A one-dimensional cluster A₂B₂ with contact forces

The real line holds two bosons A of mass 4 and two bosons B of mass 5. H = Σpᵢ²/2mᵢ + Σgᵢⱼδ(xᵢ − xⱼ) over six pairs (ħ = 1), where g(AA) = −2, g(AB) = −4 and g(BB) = −3. Is A₂B₂ stable, and where is the bottom E of its spectrum?

Decimal bounds, including those on the margin of stability, are rounded outwards (lower ones down, upper ones up). Percentages come from the printed bounds.

A pair of reduced mass μ has the cusp exp(−κ|x|), with κ = −μg: κ(AA) = 2 × 2 = 4, κ(AB) = 4 × 20/9 = 80/9 and κ(BB) = 3 × 5/2 = 15/2. So A₂ is bound at −½ × 4 × 2 = −4, AB is bound at −½ × 80/9 × 4 = −160/9 and B₂ is bound at −½ × 15/2 × 3 = −45/4.

Hall–Post: the internal kinetic energy is the sum of the pairs' relative ones with weights (mᵢ + mⱼ)/18, and each weight divides that pair's energy. That gives E ≥ −4/(4/9) − 4 × (160/9)/(1/2) − (45/4)/(5/9) = −6173/36 ≥ −171.4723.

Barta: E is at least the least Hψ/ψ of any positive ψ. The product ψ of the six cusps cancels every δ, and decays in each gap at the rate a = Σκ of the pairs spanning it. With vᵢ = −∂ᵢ ln ψ/mᵢ, the four orderings up to reflection have
ordering | a | v | Hψ/ψ = −Σ½mv² | probability
AABB | 196/9, 320/9, 455/18 | −49/9, −31/9, 37/18, 91/18 | −4802/81 − 1922/81 − 6845/648 − 41405/648 = −5669/36 | 0.2905
ABAB | 196/9, 527/18, 455/18 | −49/9, −3/2, 1, 91/18 | −4802/81 − 45/8 − 2 − 41405/648 = −4709/36 | 0.3528
ABBA | 196/9, 527/18, 196/9 | −49/9, −3/2, 3/2, 49/9 | −4802/81 − 45/8 − 45/8 − 4802/81 = −42061/324 | 0.2047
BAAB | 455/18, 527/18, 455/18 | −91/18, −1, 1, 91/18 | −41405/648 − 2 − 2 − 41405/648 = −42701/324 | 0.1520
The least value, in AABB, proves E ≥ −5669/36 ≥ −157.4723. The probabilities go as 1/Πa, halved for ABBA and BAAB with no separate mirror image, and averaging with their unrounded values gives E ≤ −138.5000.

The v need not be a gradient. Squaring ∂ᵢ + mᵢvᵢ proves E ≥ −max Σ½mv² whenever the separation speeds of two neighbours, before and after their exchange, add up to at least −2g: 4 for AA, 8 for AB and 6 for BB. The optimum rounds to this, with v reversed and negated in mirror images.
ordering | v | Σ½mv²
AABB | −5.14, −3.14, 1.82, 4.82 | 138.9204
ABAB | −5.55, −1.74, 1.3, 5.15 | 138.86025
ABBA | −5.65, −1.5, 1.5, 5.65 | 138.94
BAAB | −5.19, −1, 1, 5.19 | 138.6805
In ABAB, for instance, AB has 3.81 + 4.19 = 8 with BAAB, BA has 3.04 + 4.96 = 8 with AABB and AB has 3.85 + 4.15 = 8 with ABBA. Hence E ≥ −138.94.

For an upper bound, let the rate in a gap depend freely on the two groups that it separates: a = 21.9 for A–AB₂, 25.3 for B–A₂B, 34.4 for A₂–B₂ and 29.9 for AB–AB.
ordering | probability | v | Σ½mv² | contacts Σga
AABB | 0.3018 | −5.475, −3.125, 1.82, 5.06 | 151.8 | −43.8 − 137.6 − 75.9 = −257.3
ABAB | 0.3473 | −5.475, −1.6, 1.15, 5.06 | 133.0 | −87.6 − 119.6 − 101.2 = −308.4
ABBA | 0.2006 | −5.475, −1.6, 1.6, 5.475 | 132.7 | −87.6 − 89.7 − 87.6 = −264.9
BAAB | 0.1503 | −5.06, −1.15, 1.15, 5.06 | 133.3 | −101.2 − 59.8 − 101.2 = −262.2
The unrounded entries give E ≤ −138.6516, and sums of 3, 8 and 24 such functions, with identical particles told apart and then symmetrized, give −138.6863, −138.7365 and −138.7486 (1.3 s).

Against E ≤ −138.7486, relative gaps are 24% for Hall–Post, 13% for Barta and 0.086% for the unrounded v, whose bound is −138.8686 (10 ms). Uncertified, the optimum's multipliers (and the trial state) give probability 0.341 (0.347) to ABAB, 0.318 (0.309) to AABB and 0.194 (0.197) to ABBA, the trial state's three likeliest orderings, while ⟨δ⟩ is 10.92 (11.02) for AA, 13.46 (13.42) for AB and 13.52 (13.59) for BB.

The same bound on the fragments gives thresholds of at least −62.2109 for A + AB₂, at least −49.9618 for B + A₂B, −320/9 for AB + AB and −61/4 for A₂ + B₂. So A₂B₂ is stable, by at least 76.5377, or about 55% of |E|.